Counting the levels of a sum of two powers

In the continuum in three dimensions, H = −∇² + V(r) (ħ = 1, mass ½), with V(r) = r − 15/√r. For E = −0.5, −3 and −6, limit the number N(ℓ) of levels below E with angular momentum ℓ, and the total Σ(2ℓ + 1)N(ℓ).

Limits and their constants are rounded outwards to the digits shown (lower ones down, upper ones up), before being turned into whole counts. The tables' limits and the percentages come from the printed numbers.

In t = ln r, N(ℓ) counts the levels of −d²/dt² − q below −λ², where λ = ℓ + ½ and q = r²(E − V). At E = −0.5, q = 15r^(3/2) − 0.5r² − r³, which peaks at r ≈ 3.6 and vanishes at 5.75. As q ≤ 49.33 ≤ 7.5², only ℓ ≤ 6 can count (Hardy). Each nodal interval needs its own share of ∫q₊^p dt, where q₊ = max(q, 0) (Bargmann for p = 1, otherwise Glaser–Martin–Grosse–Thirring):
∫q₊ dt ≈ 66.245, times 1/2, gives N ≤ 33.13/λ
∫q₊² dt ≈ 2178.6, times 3/16, gives N ≤ 408.5/λ³
∫q₊⁴ dt ≈ 3634400, times 945/8192, gives N ≤ 419300/λ⁷
∫√q₊ dt ≈ 14.808, times 2/π, gives N ≤ 9.43, as V is monotonic (Calogero–Cohn)
Solvable wells in t, with y ∝ r^b, give both limits. Morse's c + A(2y − y²) has ⌈(√A − √(λ² − c))/|b| − ½⌉ levels. A negative count means none. Interval arithmetic proves:
(a) Aimed at ℓ = 0, y = (r/3.6)^(3/2) allows q ≥ 49(2y − y²), so N ≥ ⌈25/6 − 2λ/3⌉.
(b) Aimed at ℓ = 4, y = (r/3.6)^(3/2) allows q ≤ 3.36 + 46(2y − y²), so N ≤ ⌈4.022 − 2√(λ² − 3.36)/3⌉ for λ² > 3.36.
(c) Aimed at ℓ = 0, y = (r/3.8)^(3/2) allows q ≤ 0.03 + 54(2y − y²), so N ≤ ⌈4.399 − 2√(λ² − 0.03)/3⌉.
The table has the three integral limits that depend on λ, which are to be rounded down, and the lettered ones, which are to be rounded up. Then come the range that all the limits prove, Calogero and Cohn's included, and the true N from a validated node count.
ℓ | p=1 | p=2 | p=4 | (a) | (b) | (c) | proved | N
0 | 66.3 | 3270 | 53700000 | 3.83 | none | 4.09 | 4–5 | 4
1 | 22.1 | 122 | 24600 | 3.16 | none | 3.41 | 4 | 4
2 | 13.3 | 26.2 | 687 | 2.50 | 2.89 | 2.74 | 3 | 3
3 | 9.47 | 9.53 | 65.2 | 1.83 | 2.04 | 2.07 | 2–3 | 2
4 | 7.37 | 4.49 | 11.3 | 1.16 | 1.29 | 1.41 | 2 | 2
5 | 6.03 | 2.46 | 2.76 | 0.50 | 0.57 | 0.74 | 1 | 1
6 | 5.10 | 1.49 | 0.86 | −0.17 | −0.13 | 0.07 | 0 | 0
The total, 74, is bracketed by 4 + 12 + 15 + 14 + 18 + 11 = 74 and 5 + 12 + 15 + 21 + 18 + 11 = 82. For ℓ ≤ 6, Bargmann alone allows 454, and all the integrals 202. Numerically, as λ rises from ½, N drops at λ ≈ 1.81, 3.30, 4.79 and 6.28. These have Σλ ≈ 16.18 and Σλ³ ≈ 399.4, which are 49% and 98% of their Lieb–Thirring limits, 33.13 and 408.5.

At E = −3, q = 15r^(3/2) − 3r² − r³, which peaks at r ≈ 2.6 and vanishes at 4.26. As q ≤ 25.04 ≤ 5.5², only ℓ ≤ 4 can count. The integrals are about 34.934, 584.17, 251210 and 10.915, so N ≤ 17.47/λ, 109.6/λ³, 28980/λ⁷ and 6.95.
(a) Aimed at ℓ = 0, y = (r/2.6)^(3/2) allows q ≥ −0.02 + 25(2y − y²), so N ≥ ⌈17/6 − 2√(λ² + 0.02)/3⌉.
(b) Aimed at ℓ = 0, y = (r/2.6)^(5/4) allows q ≤ 0.06 + 25(2y − y²), so N ≤ ⌈3.500 − 4√(λ² − 0.06)/5⌉.
ℓ | p=1 | p=2 | p=4 | (a) | (b) | proved | N
0 | 34.94 | 877 | 3710000 | 2.48 | 3.16 | 3–4 | 3
1 | 11.7 | 32.5 | 1700 | 1.82 | 2.32 | 2–3 | 2
2 | 6.99 | 7.02 | 47.5 | 1.16 | 1.51 | 2 | 2
3 | 4.992 | 2.56 | 4.51 | 0.49 | 0.71 | 1 | 1
4 | 3.89 | 1.21 | 0.78 | −0.17 | −0.09 | 0 | 0
The total, 26, is bracketed by 3 + 6 + 10 + 7 = 26 and 4 + 9 + 10 + 7 = 30.

At E = −6, q = 15r^(3/2) − 6r² − r³, which peaks at r ≈ 1.7 and vanishes at 2.86. As q ≤ 11 ≤ 3.5², only ℓ ≤ 2 can count. The integrals are about 16.0304, 118.18, 9824.0 and 7.5088, so N ≤ 8.016/λ, 22.16/λ³, 1134/λ⁷ and 4.79.
(a) Aimed at ℓ = 0, y = (r/1.7)^(3/2) allows q ≥ −0.02 + 11(2y − y²), so N ≥ ⌈1.711 − 2√(λ² + 0.02)/3⌉.
(b) Aimed at ℓ = 0, y = (r/1.7)^(5/4) allows q ≤ 0.02 + 11(2y − y²), so N ≤ ⌈2.154 − 4√(λ² − 0.02)/5⌉.
ℓ | p=1 | p=2 | p=4 | (a) | (b) | proved | N
0 | 16.1 | 178 | 146000 | 1.36 | 1.78 | 2 | 2
1 | 5.35 | 6.57 | 66.4 | 0.70 | 0.96 | 1 | 1
2 | 3.21 | 1.42 | 1.86 | 0.04 | 0.16 | 1 | 1
The total is exactly 2 + 3 + 5 = 10.